The third heavy-hole miniband of a Ge/SiGe superlattice with eight layers in 16.7 nm

At zero in-plane momentum, a heavy hole's envelope u(z) has H = −(d/dz) p (d/dz) + V, with p = (38.1/m) meV nm² for a relative mass m. These model layers repeat without end:

layer | material | d (nm) | V (meV) | m
1 | Si0.3Ge0.7 | 1.2 | 210 | 0.22
2 | Ge | 3.5 | 0 | 0.2
3 | Si0.15Ge0.85 | 1.5 | 100 | 0.21
4 | Si0.3Ge0.7 | 0.5 | 210 | 0.22
5 | Ge | 3.5 | 0 | 0.2
6 | Si0.3Ge0.7 | 1.5 | 210 | 0.22
7 | Ge | 3 | 0 | 0.2
8 | Si0.15Ge0.85 | 2 | 100 | 0.21

Enclose miniband 3 for all Bloch vectors, in meV.

All bounds are rounded outwards (lower ones down, upper ones up). Widths, gaps and percentages come from the printed bounds.

A free (Neumann) cut lets u jump, so it can only lower the levels. A hard (Dirichlet) one forces u = 0, and can only raise them. Neither leaves any dependence on the Bloch vector. Cutting all eight interfaces leaves boxes with levels V + p(jπ/d)², from j = 0 if free and j = 1 if hard. Here p ≈ 173.18, 190.5, 181.43, 173.18, 190.5, 173.18, 190.5, 181.43 and pπ²/d² ≈ 1187, 153.5, 795.8, 6837, 153.5, 759.7, 208.9, 447.7. Rounded outwards, the free levels start 0, 0, 0, 100 and the hard ones 154, 154, 209, 548.

Cutting through the middles of layers 1, 4 and 6 leaves three wells.

between layers | lowest free levels ≥ | lowest hard levels ≤
1 and 4 | 40.0, 143.9 | 66.0, 251.6
4 and 6 | 32.9, 173.1 | 95.1, 379.9
6 and 1 | 51.2, 158.9 | 71.2, 241.3

Sorted, these put miniband 3 in [51.2, 95.1] and miniband 4 above 143.9, which proves a gap between them.

Each level is certified by a count. A layer's solution with end values u and w gives ⟨H − E⟩ = a(u² + w²) − 2buw, where q = √(|E − V|/p), a = pq cot qd and b = pq/sin qd (hyperbolic if E < V). Adding these forms gives an exact Schur complement, a cyclic matrix in which neighbouring interfaces couple by −b (the last by +b if u is antiperiodic). So the levels below E number Σ ⌊qd/π⌋, over layers with E > V, plus that matrix's negative pivots (Wittrick–Williams).

By Floquet theory the bottom of miniband 3 is the third periodic level. At E = 67.4, with p and q unrounded in the later columns:

layer | E − V | q | qd | a | b
1 | −142.6 | 0.9074 | 1.089 | 197.30 | 119.30
2 | 67.4 | 0.5948 | 2.082 | −63.54 | 129.91
3 | −32.6 | 0.4239 | 0.636 | 136.83 | 113.17
4 | −142.6 | 0.9074 | 0.454 | 369.81 | 334.76
5 | 67.4 | 0.5948 | 2.082 | −63.54 | 129.91
6 | −142.6 | 0.9074 | 1.361 | 179.26 | 86.25
7 | 67.4 | 0.5948 | 1.784 | −24.58 | 115.95
8 | −32.6 | 0.4239 | 0.848 | 111.47 | 80.69

From the interface before layer 1, the diagonal is 308.77, 133.76, 73.29, 506.64, 306.27, 115.72, 154.68, 86.89 and the corner entry −80.69. These rounded entries have pivots 309, 87.7, −119, 614, 124, −20.6, 515, 0.73, of the same signs as the exact ones, so the count is 0 + 2 = 2 and the bottom is above 67.4.

The top of miniband 3 is the third antiperiodic level. At E = 73.3:

layer | E − V | q | qd | a | b
1 | −136.7 | 0.8885 | 1.066 | 195.26 | 120.21
2 | 73.3 | 0.6203 | 2.171 | −80.89 | 143.20
3 | −26.7 | 0.3836 | 0.575 | 134.02 | 114.53
4 | −136.7 | 0.8885 | 0.444 | 368.85 | 335.23
5 | 73.3 | 0.6203 | 2.171 | −80.89 | 143.20
6 | −136.7 | 0.8885 | 1.333 | 176.87 | 87.24
7 | 73.3 | 0.6203 | 1.861 | −35.28 | 123.32
8 | −26.7 | 0.3836 | 0.767 | 107.85 | 82.39

From the interface before layer 1, the diagonal is 303.11, 114.37, 53.13, 502.87, 287.96, 95.98, 141.59, 72.57 and the corner entry 82.39. These rounded entries have pivots 303, 66.7, −254, 554, 85.3, −144, 194, −1.1, of the same signs as the exact ones, so the count is 0 + 3 = 3 and the top is below 73.3.

Bisecting on the same count gives the levels for each choice of cut:

cut at | bottom ≥ | top ≤ | excess over the last row's width | time
every interface | 0 | 209 | 3541% | –
every barrier | 51.2 | 95.1 | 665% | 0.5 s
middle of layer 1 only | 67.45 | 74.27 | 19% | 0.1 s on average
middle of layer 2 only | 60.9 | 151.1 | 1471% | –
middle of layer 3 only | 64.78 | 73.31 | 49% | –
middle of layer 4 only | 62.9 | 85.4 | 292% | –
middle of layer 5 only | 65.7 | 153.5 | 1430% | –
middle of layer 6 only | 60.2 | 73.3 | 128% | –
middle of layer 7 only | 59.5 | 149.4 | 1466% | –
middle of layer 8 only | 65.8 | 81.7 | 177% | –
no cut | 67.47 | 73.21 | – | 79 ms

The free cut in layer 6 loses about 7.3 at the bottom. Adding γu² just after it and subtracting γu² just before it changes nothing in the uncut crystal, but makes the bound 67.34 at γ = −1000, 67.47 at γ = −2000 and 67.43 at γ = −4000 meV nm. These γ are chosen from the uncut crystal's edge state, as about half, once and twice its p(du/dz)/u ≈ −2007 there.

With no cut, the bottom is also at most 67.48 and the top at least 73.20, so the width lies in [5.72, 5.74]. Miniband 2 ends in [59.50, 59.51], so the gap below lies in [7.96, 7.98]. Miniband 4 starts in [156.20, 156.21], so the gap above lies in [82.99, 83.01].